Bazley's bounds for two electrons on a 3-sphere

Two electrons on the surface of a 3-sphere in ℝ⁴ have H = −½(∇₁² + ∇₂²) + V, with V = 20/r along the chord r, for unit radius. For a radius of 20 bohr the energy is E/400 hartree. E is the lowest level of symmetry ¹D°, whose states are functions of r times (x₁y₂ − x₂y₁)(z₁ − z₂) + (x₁z₂ − x₂z₁)(y₁ − y₂).

Bounds are rounded outwards (lower ones down, upper ones up). Gaps come from the printed numbers.

Write the state as f(r) times the free state with orbital momenta 1 and 2. On f, H = 11/2 + K + V, and means ⟨…⟩ have the weight r⁶(4 − r²)^(3/2) on [0, 2]. Here Krᵏ = ¼k(k + 10) rᵏ − k(k + 5) rᵏ⁻², so Kr² = −14 + 6r² and Kr⁴ = −36r² + 14r⁴. ⟨Krᵏ⟩ = 0 and ⟨r⟩ = μ = (16384/3465)/π ≈ 1.505105 give ⟨r⁻¹⟩ = (11/24)μ, ⟨r²⟩ = 7/3, ⟨r³⟩ = (32/13)μ, ⟨r⁴⟩ = 6, ⟨r⁵⟩ = (256/39)μ, ⟨r⁶⟩ = 33/2, ⟨r⁷⟩ = (4096/221)μ, ⟨r⁸⟩ = 143/3 and ⟨r⁹⟩ = (229376/4199)μ.

K has eigenfunctions f₀ = 1, f₁ = 1 − (3/7)r² and f₂ = 1 − r² + (2/9)r⁴, at 0, 6 and 14, and ⟨f₁²⟩ = ⟨1 − (6/7)r² + (9/49)r⁴⟩ = 1 − 2 + 54/49 = 5/49 and ⟨f₂²⟩ = ⟨1 − 2r² + (13/9)r⁴ − (4/9)r⁶ + (4/81)r⁸⟩ = 1 − 14/3 + 26/3 − 22/3 + 572/243 = 5/243. If P projects on the first n, Schwarz's inequality gives Bazley's V ≥ P(PV⁻¹P)⁻¹P. K plus this smaller operator is an n × n matrix with all other levels untouched, so its levels are lower bounds. V⁻¹ = r/20 needs
⟨f₀|r|f₀⟩ = ⟨r⟩ = μ
⟨f₀|r|f₁⟩ = ⟨r − (3/7)r³⟩ = μ − (96/91)μ = −(5/91)μ
⟨f₁|r|f₁⟩ = ⟨r − (6/7)r³ + (9/49)r⁵⟩ = μ − (192/91)μ + (768/637)μ = (61/637)μ
⟨f₀|r|f₂⟩ = ⟨r − r³ + (2/9)r⁵⟩ = μ − (32/13)μ + (512/351)μ = −(1/351)μ
⟨f₁|r|f₂⟩ = ⟨r − (10/7)r³ + (41/63)r⁵ − (2/21)r⁷⟩ = μ − (320/91)μ + (10496/2457)μ − (8192/4641)μ = −(407/41769)μ
⟨f₂|r|f₂⟩ = ⟨r − 2r³ + (13/9)r⁵ − (4/9)r⁷ + (4/81)r⁹⟩ = μ − (64/13)μ + (256/27)μ − (16384/1989)μ + (917504/340119)μ = (6359/340119)μ.
Normalized, V⁻¹ ≈ [[0.07526, −0.01294, −0.001495], [−0.01294, 0.07062, −0.01600], [−0.001495, −0.01600, 0.06838]], which is inverted before rounding.
n = 1 gives the level 20/(μ) ≈ 13.288, but f₁ stays at 6, so only E − 11/2 ≥ 6.
For n = 2, inverting and adding K gives [[13.7207, 2.5148], [2.5148, 20.6204]], with lowest eigenvalue 17.17055 − √(3.44985² + 2.5148²) ≈ 12.901 < 14, so E − 11/2 ≥ 12.901.
For n = 3, inverting and adding K gives [[13.778, 2.739, 0.942], [2.739, 21.497, 3.687], [0.942, 3.687, 29.507]], with lowest eigenvalue 12.902 < 24, so E − 11/2 ≥ 12.901.

From above, ⟨1/r − (3/7)r⟩ = (11/24)μ − (3/7)μ = (5/168)μ and ⟨1/r − (6/7)r + (9/49)r³⟩ = (11/24)μ − (6/7)μ + (288/637)μ = (815/15288)μ give the Ritz matrix [[13.797, 2.805], [2.805, 21.726]], with lowest eigenvalue 17.7615 − √(3.9645² + 2.805²) ≈ 12.905. Here are the bounds on E − 11/2, with gaps relative to V's shift of this level, about 12.9.
n | lower | upper | gap
1 | 6.000 | 13.797 | 60%
2 | 12.9013 | 12.9052 | 0.030%
4 | 12.9016281 | 12.9016366 | 6.6×10⁻⁵%
8 | 12.90163185 | 12.90163252 | 5.2×10⁻⁶%
16 | 12.901632307 | 12.901632328 | 1.6×10⁻⁷%
32 | 12.90163232380 | 12.90163232421 | 3.2×10⁻⁹%
Even functions miss the cusp f′(0)/f(0) = 10/3. Inner projections and Rayleigh–Ritz on 6 powers of r, odd ones included (20 ms), give 12.90163232416 ≤ E − 11/2 ≤ 12.90163232417. Altogether 18.40163232416 ≤ E ≤ 18.40163232417.